6 to 105 fermions held together by gravity

N identical fermions move in the three-dimensional continuum at zero total momentum, with H = Σpᵢ²/2m + Σv(rᵢⱼ) over all pairs and v(r) = −1/r. Units are ħ = m = 1. They have three spin states. Bound the bottom E of the spectrum when these hold 2 + 2 + 2, 8 + 8 + 8 or 35 + 35 + 35 particles.

Bounds are rounded outwards (lower ones down, upper ones up), with each boson energy in the summary rounded up. Gaps come from the printed numbers.

Pairs. At zero total momentum H is the sum over pairs of ap² + v with a = 2/N (Hall–Post), so an even pair is above that operator's lowest even level, and an odd pair above its lowest odd one (0 if there is none). Even pairs outnumber odd ones by at most Σ(column − row) over the Young diagram whose columns are the spin populations.
Stars. H is also half the sum, over each choice of a central particle, of the others moving independently around it in ap² + v with a = 1/(N − 1) (Lévy-Leblond). They must fill its levels by Pauli's rule. Let Fₙ be the sum of the lowest n states; labels such as 1p count the levels within a partial wave. A spin state with n particles then contributes [(N − n)Fₙ + nFₙ₋₁]/2.
Upper bounds come from determinants of oscillator orbitals, the lowest being exp(−r²/2s), filled in the order x, y, z, xx, xy, xz, yy, …. With Q quanta, their internal kinetic energy is (Q + (3/2)(N − 1))/2s, and their potential energy is a sum of Talmi integrals Iₖ, the means of v in the densities r²ᵏ exp(−r²/2s). As v is concave in r², any tangent α + λr² lies above it, and that solvable problem bounds E from the same side (envelope theory).

N = 2 + 2 + 2. At a = 1/3 the even and odd levels are −3/4 and −3/16. The diagram gives 3, so at least 6 of the 15 pairs are odd, and E ≥ 9 × (−3/4) + 6 × (−3/16) ≥ −7.88. At a = 1/5 the lowest states are at or above −5/4 (1s) and −5/16 (2s), so E ≥ 6 F₂ + 3 F₁ = 6 × (−25/16) + 3 × (−5/4) ≥ −13.13. The determinant has Q = 3 and ⟨H⟩ = 5.25/s + (33/4)I₀ + (9/2)I₁ + (9/4)I₂. At s = 1.12, I₀, I₁, … ≈ −0.7539, −0.5026, −0.4021, so ⟨H⟩ ≈ 4.688 − 9.386 and E ≤ −4.69. The tangent at r = 2.94 has α ≈ −0.5102 and λ ≈ 0.01968, so E ≤ 15α + 10.5√(12λ) ≤ −2.55.

N = 8 + 8 + 8. At a = 1/12 the even and odd levels are −3 and −3/4. The diagram gives −60, so at least 168 of the 276 pairs are odd, and E ≥ 108 × (−3) + 168 × (−3/4) ≥ −450.0. At a = 1/23 the lowest states are at or above −23/4 (1s), −23/16 (2s, 1p ×3) and −23/36 (3s, 2p ×3), so E ≥ 24 F₈ + 12 F₇ = 24 × (−161/12) + 12 × (−115/9) ≥ −475.4. The determinant has Q = 33 and ⟨H⟩ = 33.75/s + (1035/16)I₀ + (507/4)I₁ + (69/8)I₂ + (207/4)I₃ + (387/16)I₄. At s = 0.204, I₀, I₁, … ≈ −1.76655, −1.17770, −0.942158, −0.807564, −0.717835, so ⟨H⟩ ≈ 165.44 − 330.83 and E ≤ −165.3. The tangent at r = 1.44 has α ≈ −1.0417 and λ ≈ 0.16745, so E ≤ 276α + 67.5√(48λ) ≤ −96.1.

N = 35 + 35 + 35. At a = 2/105 the even and odd levels are −105/8 and −105/32. The diagram gives −1680, so at least 3570 of the 5460 pairs are odd, and E ≥ 1890 × (−105/8) + 3570 × (−105/32) ≥ −36521. At a = 1/104 the lowest states are at or above −26 (1s), −13/2 (2s, 1p ×3), −26/9 (3s, 2p ×3, 1d ×5), −13/8 (4s, 3p ×3, 2d ×5, 1f ×7) and −26/25 (5s, 4p ×3, 3d ×5), so E ≥ 105 F₃₅ + 52.5 F₃₄ = 105 × (−546/5) + 52.5 × (−2704/25) ≥ −17145. The determinant has Q = 315 and ⟨H⟩ ≈ 235.5/s − 2380.2/√s. At s = 0.0392, ⟨H⟩ ≈ 6008 − 12022 and E ≤ −6014. The tangent at r = 0.781 has α ≈ −1.9206 and λ ≈ 1.0496, so E ≤ 5460α + 471√(210λ) ≤ −3493.

Summary. The first bound puts every pair in the even level. The gap is between the best lower bound and the upper one, relative to the size of the lower bound.
N | no Pauli rule | parity | stars | upper bound | gap
2 + 2 + 2 | −11.25 | −7.88 | −13.13 | −4.69 | 40% (parity)
8 + 8 + 8 | −828.0 | −450.0 | −475.4 | −165.3 | 63% (parity)
35 + 35 + 35 | −71663 | −36521 | −17145 | −6014 | 65% (stars)
Subtracting the energy of a Gaussian state of as many bosons proves that antisymmetry costs at least −7.88 + 9.54 = 1.66 for N = 6, −450.0 + 702.8 = 252.8 for N = 24 and −17145 + 60828 = 43683 for N = 105.